Is there a bond in the 4fσu state of Be₂⁷⁺?

An electron in ℝ³ has H = −½Δ − 4/r_A − 4/r_B in atomic units, with A and B fixed R apart. In ξ = (r_A+r_B)/R and η = (r_B−r_A)/R, the level that becomes 4f in the united atom, 4fσu, has axial angular momentum m = 0, no node in ξ and 3 nodes in η. With its energy E(R), does W = E + 16/R have a well, or dip under its limit at infinite R?

Bounds are rounded outwards (lower ones down, upper ones up), with distances after "good to" rounded up. The percentage and the limit on t come from the printed numbers, and are rounded down.

At large R, 4fσu becomes the antisymmetric pair of n = 2 parabolic states with n₁ = 0, n₂ = 1, at −2. There W ≈ −2 + 12/R − 3/R² − 3/(2R³) (uncertified), which repels at long range through the charges 4 and 3 of the fragments.

With E = −2p²/R², 2r_Ar_B(H−E) is the sum of X = −∂(ξ²−1)∂ + p²(ξ²−1) − 8Rξ on ξ > 1 and Y = −∂(1−η²)∂ + p²(1−η²) on |η| < 1. X's lowest eigenvalue α and Y's fourth β grow with p and cancel at the level, so 4fσu lies above a trial energy exactly when α + β > 0 there. On Laguerre and Legendre series, X and Y are diagonal plus a sum of squares. Dropping the squares beyond a cut gives exact floors under α and β, and zeroing the coefficients beyond it gives ceilings. At R = 5.1, cuts at N Laguerre and L Legendre terms of the right parity give:
N | L | W ≥ | W ≤ | above −2?
2 | 3 | −0.13 | 0.31 | yes
2 | 4 | 0.24 | 0.27 | yes

By the virial theorem the product RE falls as R grows, with slope −⟨−½Δ⟩. So a floor under E at R keeps W ≥ −2 inwards as far as (RE + 16)/(−2). From R = 40:
E(40) ≥ −2.11, so RW ≥ 40×(−2.11) + 16 = −68.4, good to 34.2.
E(34.2) ≥ −2.12, so RW ≥ 34.2×(−2.12) + 16 = −56.504, good to 28.3.
E(28.3) ≥ −2.15, so RW ≥ 28.3×(−2.15) + 16 = −44.845, good to 22.5.
E(22.5) ≥ −2.19, so RW ≥ 22.5×(−2.19) + 16 = −33.275, good to 16.7.
E(16.7) ≥ −2.26, so RW ≥ 16.7×(−2.26) + 16 = −21.742, good to 10.9.
E(10.9) ≥ −2.4, so RW ≥ 10.9×(−2.4) + 16 = −10.16, good to 5.1.
E(5.1) ≥ −2.88, so RW ≥ 5.1×(−2.88) + 16 = 1.312, which isn't negative.
These 7 steps (20 ms) prove W ≥ −2 for all R ≤ 40. They exclude neither a well above −2 nor one beyond 40. The 12/R alone would allow steps of 12/2 ≈ 6; the first is 5.8, and the shortest but the last 5.8.

At R = 5.1, E ≤ −2.874 lies at least 0.874 under −2, which is at least 27.8% of the repulsion 16/5.1. Multiplying both charges by t and dividing R by t multiplies E by t² and the repulsion by t³, so 4fσu would dip under its limit for t < 0.278.